The hyperfine ground state of a donor with 87 nuclei

A spin 1/2, S₁, has H = Σ A S₁·I (model values, MHz) with 1 × ³¹P (I = 1/2, A = 60), 4 × ²⁹Si (I = 1/2, A = 50), 4 × ²⁹Si (I = 1/2, A = 40), 6 × ²⁹Si (I = 1/2, A = 30), 12 × ²⁹Si (I = 1/2, A = 15), 12 × ²⁹Si (I = 1/2, A = 12), 24 × ²⁹Si (I = 1/2, A = 8) and 24 × ²⁹Si (I = 1/2, A = 6). Bound the lowest energy E₀.

Bounds are rounded outwards (lower ones down, upper ones up), term by term in the sums for δ. Errors come from the printed bounds.

E₀ is at least the sum of the minima of H's parts, and for spins a ≤ b a dot product lies between −a(b+1) and ab. Nucleus by nucleus, E₀ ≥ −60×(1/2)×(1/2 + 1) − 4×50×(1/2)×(1/2 + 1) − 4×40×(1/2)×(1/2 + 1) − 6×30×(1/2)×(1/2 + 1) − 12×15×(1/2)×(1/2 + 1) − 12×12×(1/2)×(1/2 + 1) − 24×8×(1/2)×(1/2 + 1) − 24×6×(1/2)×(1/2 + 1) = −945.

Call the groups' total spins S₂ to S₉. A star of bonds has no sign problem, so by Perron–Frobenius the ground state has each at its largest size, K = 1/2 for S₂, 4×1/2 = 2 for S₃, 4×1/2 = 2 for S₄, 6×1/2 = 3 for S₅, 12×1/2 = 6 for S₆, 12×1/2 = 6 for S₇, 24×1/2 = 12 for S₈ and 24×1/2 = 12 for S₉. Lieb–Mattis gives its total spin, S = |1/2 + 2 + 2 + 3 + 6 + 6 + 12 + 12 − 1/2| = 43. The collinear state gives E₀ ≤ −(1/2)×(60×1/2 + 50×2 + 40×2 + 30×3 + 15×6 + 12×6 + 8×12 + 6×12) = −315, and group by group E₀ ≥ −60×(1/2)×(1/2 + 1) − 50×(1/2)×(2 + 1) − 40×(1/2)×(2 + 1) − 30×(1/2)×(3 + 1) − 15×(1/2)×(6 + 1) − 12×(1/2)×(6 + 1) − 8×(1/2)×(12 + 1) − 6×(1/2)×(12 + 1) = −425.5.

Slice the couplings into nested layers, each with one coupling to a sum of spins S(…):
  10 S₁·S₂ ≥ −10×(1/2)×(1/2 + 1) = −7.5
  10 S₁·S(2,3) ≥ −10×(1/2)×(5/2 + 1) = −17.5
  10 S₁·S(2,3,4) ≥ −10×(1/2)×(9/2 + 1) = −27.5
  15 S₁·S(2,3,4,5) ≥ −15×(1/2)×(15/2 + 1) = −63.75
  3 S₁·S(2…6) ≥ −3×(1/2)×(27/2 + 1) = −21.75
  4 S₁·S(2…7) ≥ −4×(1/2)×(39/2 + 1) = −41
  2 S₁·S(2…8) ≥ −2×(1/2)×(63/2 + 1) = −32.5
  6 S₁·S(2…9) ≥ −6×(1/2)×(87/2 + 1) = −133.5
So E₀ ≥ −345.

For spin 1/2 and A > 0 the ground state has every group up and the central spin down, mixed with single flip-flops. Its energy is −ΣAK/2 − δ, where the secular equation reads δ = Σ A²K/(2ΣAK + 2δ − A). Here 2ΣAK = 1260 and A²K = 60²×1/2 = 1800, 50²×2 = 5000, 40²×2 = 3200, 30²×3 = 2700, 15²×6 = 1350, 12²×6 = 864, 8²×12 = 768, 6²×12 = 432. The right side falls with δ, so upper and lower bounds alternate, starting from half the largest A:
  δ ≤ 30 gives δ ≥ 1800/1260 + 5000/1270 + 3200/1280 + 2700/1290 + 1350/1305 + 864/1308 + 768/1312 + 432/1314 ≥ 1.42 + 3.93 + 2.5 + 2.09 + 1.03 + 0.66 + 0.58 + 0.32 = 12.53
  δ ≥ 12.53 gives δ ≤ 1800/1225.06 + 5000/1235.06 + 3200/1245.06 + 2700/1255.06 + 1350/1270.06 + 864/1273.06 + 768/1277.06 + 432/1279.06 ≤ 1.47 + 4.05 + 2.58 + 2.16 + 1.07 + 0.68 + 0.61 + 0.34 = 12.96
  δ ≤ 12.96 gives δ ≥ 1800/1225.92 + 5000/1235.92 + 3200/1245.92 + 2700/1255.92 + 1350/1270.92 + 864/1273.92 + 768/1277.92 + 432/1279.92 ≥ 1.468 + 4.045 + 2.568 + 2.149 + 1.062 + 0.678 + 0.6 + 0.337 = 12.907
  δ ≥ 12.907 gives δ ≤ 1800/1225.814 + 5000/1235.814 + 3200/1245.814 + 2700/1255.814 + 1350/1270.814 + 864/1273.814 + 768/1277.814 + 432/1279.814 ≤ 1.469 + 4.046 + 2.569 + 2.15 + 1.063 + 0.679 + 0.602 + 0.338 = 12.916
So E₀ ≥ −(1260/4 + 12.916) = −327.916, and E₀ ≤ −327.907.

From above, couple spins of sizes a and b to c (a ⊗ b → c), step by step. In a coupled state Sᵢ acts as gᵢS(X) (projection theorem), with g = 1 at first. Joining X to Y adds the energy G times the product S(X)·S(Y), where G = Σ A gᵢgⱼ over the bonds between them:
  Align S(2…8) to 63/2: g = 1/63 for spin 1/2, 4/63 for spin 2, 2/21 for spin 3, 4/21 for spin 6 and 8/21 for spin 12.
  S₁ with S(2…8), 1/2 ⊗ 63/2 → 31: product (992 − 0.75 − 1023.75)/2 = −16.25, G = 60×(1/63) + 50×(4/63) + 40×(4/63) + 30×(2/21) + 15×(4/21) + 12×(4/21) + 8×(8/21) = 124/7, energy −2015/7; g scales by (0.75 − 16.25)/992 = −1/64 and 65/64.
  S(1…8) with S₉, 31 ⊗ 12 → 43: product (1892 − 992 − 156)/2 = 372, G = 6×(−1/64) = −3/32, energy −34.875.
So E₀ ≤ −2015/7 − 34.875 = −18073/56, with S = 43.

Diagonalizing 9 states certifies −327.9120 ≤ E₀ ≤ −327.9119 MHz. Measured from the upper end, and relative to the 12.9119 that it gains below the collinear state, the errors are 4779% for nuclei, 756% for groups, 132% for layers, 0.032% for δ's lower bound on E₀ and 40% for the coupled state. At total Sᶻ = 43, ⟨Sᶻ⟩ ≈ −0.480 for S₁, 0.498 for S₂, 1.994 for S₃, 1.996 for S₄, 2.997 for S₅, 5.998 for S₆, 5.999 for S₇, 11.999 for S₈ and 11.999 for S₉.